One electron on the bare nuclei of CH₃NO₃Si (SMILES O=C([SiH3])[N+](=O)[O-])

The 9 nuclei of CH₃NO₃Si are fixed by this idealized Z-matrix, in bohr and degrees:
O1
C2 O1 2.35
Si3 C2 3.55 O1 115
N4 C2 2.8 O1 128 Si3 180
O5 N4 2.35 C2 116 O1 0
O6 N4 2.35 C2 118 O1 180
H7 Si3 2.8 C2 112 O1 −120
H8 Si3 2.8 C2 113 O1 0
H9 Si3 2.8 C2 112 O1 120
One nonrelativistic electron in ℝ³ has H = −½Δ − Σ Zᵢ/rᵢ in atomic units. We enclose the deepest levels of this ion, CH₃NO₃Si⁵³⁺.

Bounds are rounded outwards (lower ones down, upper ones up). Percentages come from the printed numbers.

Near a nucleus Z, the other 8 attract by Φ + U₁ + U₂ + …, where the multipole Uₗ has the angular mean square (Mₗrˡ)²/(2l+1), so M₁ is the field. Its 1s level should be near e = −Z²/2 − Φ. Distances are shown rounded, but all sums use them unrounded.
O1: Φ = 6/2.35 + 14/5.02 + 7/4.63 + 8/5.28 + 8/6.64 + 2×1/6.93 + 1/5.65 ≈ 10.039, so e ≈ −42.039. The fields, 1.1 from C2, 0.56 from Si3, 0.33 from N4, 0.29 from O5 and 4 more, combine to M₁ = 2.18; M₂ = 0.584 and M₃ = 0.203.
Si3: Φ = 8/5.02 + 6/3.55 + 7/5.43 + 8/7.58 + 8/5.62 + 3×1/2.8 ≈ 8.124, so e ≈ −106.124. The fields, 0.48 from C2, 0.32 from O1, 0.25 from O6, 0.24 from N4 and 4 more, combine to M₁ = 1.14; M₂ = 0.199 and M₃ = 0.074.
N4: Φ = 8/4.63 + 6/2.8 + 14/5.43 + 2×8/2.35 + 2×1/6.40 + 1/7.79 ≈ 13.698, so e ≈ −38.198. The fields, 1.4 from O5, 1.4 from O6, 0.77 from C2, 0.48 from Si3 and 4 more, combine to M₁ = 0.266; M₂ = 0.899 and M₃ = 0.492.
O5: Φ = 8/5.28 + 6/4.37 + 14/7.58 + 7/2.35 + 8/4.19 + 2×1/8.60 + 1/9.68 ≈ 9.958, so e ≈ −41.958. The fields, 1.3 from N4, 0.46 from O6, 0.31 from C2, 0.29 from O1 and 4 more, combine to M₁ = 2.35; M₂ = 0.678 and M₃ = 0.243.
O6: Φ = 8/6.64 + 6/4.42 + 14/5.62 + 7/2.35 + 8/4.19 + 2×1/5.94 + 1/8.36 ≈ 10.399, so e ≈ −42.399. The fields, 1.3 from N4, 0.46 from O5, 0.44 from Si3, 0.31 from C2 and 4 more, combine to M₁ = 2.29; M₂ = 0.647 and M₃ = 0.242.

Cutting space into disjoint balls and their exterior, with Neumann conditions, lowers every level. For a nucleus alone in a ball of radius d, the slopes of hydrogen's regular s and p solutions at Zd give floors, in units of Z²: Si (d = 1) has its first two levels above −0.501×196 and −0.127×196; O (d = 0.7) has its first two levels above −0.503×64 and −0.181×64; N (d = 0.8) has its first two levels above −0.503×49 and −0.181×49; C (d = 0.7) has no level under −0.522×36; H (d = 0.6) has no level under −2.557. In C2's ball the others attract by at most Σ Z/(distance − 0.7) ≈ 8/1.65 + 14/2.85 + 7/2.1 + 8/3.67 + 8/3.72 + 2×1/4.58 + 1/4.61, which rounds up to 18.1. The exterior's potential is harmonic, so it is lowest on some ball's surface. For each ball, here are that attraction, the floors under its first two levels, and the floor under the potential on its surface.
ball | others | first | second | surface
O1 | 12.3 | −44.5 | −23.9 | −23.8
C2 | 18.1 | −36.9 | – | −26.7
Si3 | 10.6 | −108.8 | −35.5 | −24.6
N4 | 19.0 | −43.7 | −27.9 | −27.8
O5 | 12.4 | −44.6 | −24.0 | −23.9
O6 | 12.9 | −45.1 | −24.5 | −24.4
H7 (the worst H) | 13.2 | −15.8 | – | −14.9
So at most 5 levels lie under ρ = −36.9, set by C2's first level, and the ground energy is at least −108.8, against −1458 for the united atom. The balls tried give no ρ a full hartree above the 1s levels of C, so those aren't enclosed.

With that count, Temple's lower bound lies about σ²/(−36.9 − e) under the energy of a trial function with variance σ². A plain 1s has σ² ≈ M₁²/Z² + 9M₂²/2Z⁴ + 45M₃²/Z⁶. The factor 1 + Σ Uₗ(1/(lZ²) + r/((l+1)Z)), over l ≤ L, cancels those multipoles and gains about 9M₁²/4Z⁴ + 15M₂²/2Z⁶ + 525M₃²/8Z⁸.
O1: σ² ≈ 2.18²/64 + 0.584²/910 + 0.203²/5825 ≈ 0.075, and with every remainder bounded it is at most 0.075, costing 0.075/5.14 = 0.015. Polarizing gains 0.0026 + 9.8×10⁻⁶ + 1.6×10⁻⁷, and leaves σ² ≤ 0.00062, 6.6×10⁻⁵, 5.5×10⁻⁵ for L = 1, 2, 3.
Si3: σ² ≈ 1.14²/196 + 0.199²/8537 + 0.074²/167323 ≈ 0.0066, and with every remainder bounded it is at most 0.0067, costing 0.0067/69.2 = 9.7×10⁻⁵. Polarizing gains 7.6×10⁻⁵ + 3.9×10⁻⁸ + 2.4×10⁻¹⁰, and leaves σ² ≤ 5.3×10⁻⁶, 7.8×10⁻⁸, 4.2×10⁻⁸ for L = 1, 2, 3.
N4: σ² ≈ 0.266²/49 + 0.899²/534 + 0.492²/2614 ≈ 0.0031, and with every remainder bounded it is at most 0.0032, costing 0.0032/1.30 = 0.0025. Polarizing gains 6.6×10⁻⁵ + 5.2×10⁻⁵ + 2.8×10⁻⁶, and leaves σ² ≤ 0.0017, 0.00011, 5.8×10⁻⁶ for L = 1, 2, 3.
O5: σ² ≈ 2.35²/64 + 0.678²/910 + 0.243²/5825 ≈ 0.087, and with every remainder bounded it is at most 0.088, costing 0.088/5.06 = 0.017. Polarizing gains 0.0030 + 1.3×10⁻⁵ + 2.3×10⁻⁷, and leaves σ² ≤ 0.00083, 9.0×10⁻⁵, 7.4×10⁻⁵ for L = 1, 2, 3.
O6: σ² ≈ 2.29²/64 + 0.647²/910 + 0.242²/5825 ≈ 0.082, and with every remainder bounded it is at most 0.083, costing 0.083/5.50 = 0.015. Polarizing gains 0.0029 + 1.2×10⁻⁵ + 2.3×10⁻⁷, and leaves σ² ≤ 0.00075, 8.2×10⁻⁵, 6.6×10⁻⁵ for L = 1, 2, 3.

Lehmann's method treats the 5 functions together: if (H−λ)(H−ρ) is negative on the span of m of them, m levels lie between λ and ρ. Terms between sites are bounded by Cauchy–Schwarz. This and Ritz's upper bounds take 0.6 s of interval arithmetic. The table has each level's enclosure without polarization, its widths before rounding as L grows, and the best enclosure.
level | near | L=0 | widths at L=1, 2, 3 | best | width/Φ
1 | Si3 | [−106.124274, −106.124176] | 8×10⁻⁸, 1×10⁻⁹, 5×10⁻¹⁰ | [−106.124252984, −106.124252983] | 1×10⁻⁸%
2 | O6 | [−42.414, −42.398] | 0.0001, 1×10⁻⁵, 1×10⁻⁵ | [−42.40184, −42.40182] | 0.0002%
3 | O1 | [−42.054, −42.039] | 0.0001, 1×10⁻⁵, 9×10⁻⁶ | [−42.041840, −42.041830] | 0.0001%
4 | O5 | [−41.976, −41.958] | 0.0002, 2×10⁻⁵, 1×10⁻⁵ | [−41.96121, −41.96118] | 0.0003%
5 | N4 | [−38.2005, −38.1980] | 0.001, 8×10⁻⁵, 5×10⁻⁶ | [−38.198148, −38.198142] | 4×10⁻⁵%

The O levels spread over at least 0.440, from O6 up to O5. To more digits O5's e is in [−41.9581197, −41.9581196], so level 4 lies between 0.00306 and 0.00310 below it. The balls' −108.8 was 2.5% too low.